Handy–Bessis bounds for the well 2x⁸ + 0.5x⁶ + 0.5x²

A particle on the whole line has H = ½p² + V, with V = 2x⁸ + 0.5x⁶ + 0.5x² and ħ = m = 1. Bound the lowest level, E₀.

Bounds, including derived ones, are rounded outwards (lower ones down, upper ones up). Widths come from the printed numbers, and keep two significant digits.

The lowest state has no node, so μₜ = ∫xᵗψ dx are the moments of a positive measure. For a test function h, (H − E)h = R with
  R = −0.5h″ + (2x⁸ + 0.5x⁶ + 0.5x² − E)h.
At E = E₀, ∫Rψ dx = 0. Taking h = xᵗ for even t gives
  2μₜ₊₈ + 0.5μₜ₊₆ + 0.5μₜ₊₂ − Eμₜ − 0.5t(t − 1)μₜ₋₂ = 0
With μ₀ = 1, in terms of E, μ₂, μ₄ and μ₆,
  μ₈ = 0.5E − 0.25μ₂ − 0.25μ₆
  μ₁₀ = (8 − 2E + μ₂ + 8Eμ₂ − 4μ₄ + μ₆)/16
  μ₁₂ = (−8 + 2E + 191μ₂ − 8Eμ₂ + 4μ₄ + 32Eμ₄ − 17μ₆)/64
  μ₁₄ = (8 − 34E − 175μ₂ + 8Eμ₂ + 1916μ₄ − 32Eμ₄ + 33μ₆ + 128Eμ₆)/256
  μ₁₆ = (−136 + 66E + 256E² + 159μ₂ − 264Eμ₂ − 1852μ₄ + 32Eμ₄ + 14287μ₆ − 256Eμ₆)/1024

Their Hankel matrix must be positive. For instance,
  μ₄μ₈ − μ₆² = 0.5Eμ₄ − 0.25μ₂μ₄ − 0.25μ₄μ₆ − μ₆² ≥ 0
  μ₆μ₁₀ − μ₈² = (−4E² + 4Eμ₂ + 8μ₆ + 2Eμ₆ − μ₂² − μ₂μ₆ + 8Eμ₂μ₆ − 4μ₄μ₆)/16 ≥ 0
Where that fails, some h has R > 0, which the integral above forbids at E₀. At E = 0.83,
  h = x⁴ − 4.3x² + 4.9
  h″ = 12x² − 8.6
  R = 2x¹² − 8.1x¹⁰ + 7.65x⁸ + 2.95x⁶ − 2.98x⁴ + 0.019x² + 0.233
R is positive, with minimum 0.073 at x ≈ ±0.621. As h > 0 too, the local energy E + R/h exceeds E, and E₀ > 0.83 (Barta).
At E = 0.88,
  h = x⁶ + 20x⁴ − 92x² + 103
  h″ = 30x⁴ + 240x² − 184
  R = 2x¹⁴ + 40.5x¹² − 174x¹⁰ + 160.5x⁸ + 60.62x⁶ − 78.6x⁴ + 12.46x² + 1.36
R is positive, with minimum 0.14 at x ≈ ±0.632. Also h > 0, so E₀ > 0.88.
At E = 1.1,
  h = x⁶ − 10x⁴ + 32x² − 29.4
  h″ = 30x⁴ − 120x² + 64
  R = 2x¹⁴ − 19.5x¹² + 59x¹⁰ − 42.3x⁸ − 20.8x⁶ + 12x⁴ + 10.1x² + 0.34
R is positive, with minimum 0.34 at x = 0. Here h changes sign at x ≈ ±1.25. Kept only where h < 0, so that hR < 0, the test function is a trial state of energy below E, so E₀ < 1.1.
At E = 1,
  h = x⁸ − 3x⁶ − 15x⁴ + 70x² − 70.8
  h″ = 56x⁶ − 90x⁴ − 180x² + 140
  R = 2x¹⁶ − 5.5x¹⁴ − 31.5x¹² + 133x¹⁰ − 109.1x⁸ − 67.9x⁶ + 95x⁴ − 15.4x² + 0.8
R is positive, with minimum 0.13 at x ≈ ±0.303. Here h changes sign at x ≈ ±1.36, so E₀ < 1.
The table has the best bounds found as more moments are used, each with an exactly checked h. Diagonalization guides the search for E. The interval's width is relative to the first excitation energy, E₁ − E₀ ≈ 2.56.

moments up to | largest parity block | E₀ | width | seconds
x⁸ | 3 | ≥ −0.1 | — | 0.02
x¹⁰ | 3 | ≥ −0.1 | — | 0.02
x¹² | 4 | ≥ 0.86 | — | 0.02
x¹⁴ | 4 | [0.899, 1.08] | 0.071 | 0.03
x¹⁶ | 5 | [0.899, 0.986] | 0.034 | 0.03
x²⁰ | 6 | [0.9422, 0.966] | 0.0093 | 0.04
x²⁴ | 7 | [0.9428, 0.9478] | 0.0020 | 0.04
x²⁸ | 8 | [0.94691, 0.9476] | 2.7×10⁻⁴ | 0.06
x³² | 9 | [0.94699, 0.947096] | 4.1×10⁻⁵ | 0.07
x⁴⁰ | 11 | [0.9470610, 0.9470629] | 7.4×10⁻⁷ | 0.1

Any positive factor may multiply both the measure and the test function, which changes the recursion. With moments up to x¹⁴, and factors scaled to the diagonalized state's size:

factor | E₀ | width
exp(−0.5x²) | [0.88, 1.16] | 0.11
exp(−1.3x²) | [0.77, 1.02] | 0.098
exp(−3x²) | [0.89, 1.20] | 0.12
exp(−0.5x⁴) | [0.70, 1.05] | 0.14
exp(−1.4x⁴) | [−312.6, 1.12] | 120
exp(−3x⁴) | ≤ 1.41 | —

None of these factors narrows the interval.

Perturbation theory about the oscillator 3.38x², whose lowest state is exp(−1.3x²), multiplies that state by 1 + h₁ + h₂ + …, with
  h₁ = (1462041x² − 2023125x⁴ − 1402700x⁶ − 659100x⁸)/6854640
Its partial sums, of the terms as rounded, compare with the best bounds on E₀ as follows.

order | energy term | sum | (sum − nearer bound)/(E₁ − E₀)
0 and 1 | ≈ 1.087 | 1.087 | 0.055
2 | ≈ −1.440 | −0.353 | −0.51
3 | ≈ 41.194 | 40.841 | 16

Let E* be the lowest level for odd states. With test functions x h,
  R = −0.5h″ − x⁻¹h′ + (2x⁸ + 0.5x⁶ + 0.5x² − E)h
  2μₜ₊₈ + 0.5μₜ₊₆ + 0.5μₜ₊₂ − Eμₜ − 0.5t(t + 1)μₜ₋₂ = 0
  μ₈ = 0.5E − 0.25μ₂ − 0.25μ₆
  μ₁₀ = (24 − 2E + μ₂ + 8Eμ₂ − 4μ₄ + μ₆)/16
  μ₁₂ = (−24 + 2E + 319μ₂ − 8Eμ₂ + 4μ₄ + 32Eμ₄ − 17μ₆)/64
At E = 3.4,
  h = x¹⁰ − 8x⁸ + 160x⁴ − 475x² + 418.4
  h′ = 10x⁹ − 64x⁷ + 640x³ − 950x
  h″ = 90x⁸ − 448x⁶ + 1920x² − 950
  R = 2x¹⁸ − 15.5x¹⁶ − 4x¹⁴ + 320.5x¹² − 877.4x¹⁰ + 571.5x⁸ + 577.2x⁶ − 781.5x⁴ + 224.2x² + 2.44
R is positive, with minimum 0.24 at x ≈ ±0.806. Also h > 0, so E* > 3.4.
At E = 3.6,
  h = x⁸ − 27x⁴ + 80.6x² − 69.2
  h′ = 8x⁷ − 108x³ + 161.2x
  h″ = 56x⁶ − 324x² + 161.2
  R = 2x¹⁶ + 0.5x¹⁴ − 54x¹² + 148.2x¹⁰ − 101.7x⁸ − 84.1x⁶ + 137.5x⁴ − 54.76x² + 7.32
R is positive, with minimum 0.49 at x ≈ ±0.556. Here h changes sign at x ≈ ±1.41, so E* < 3.6.
Moments up to x⁴⁰ put E* in [3.5054844, 3.505493], and E* − E₀ in [2.5584215, 2.5584320].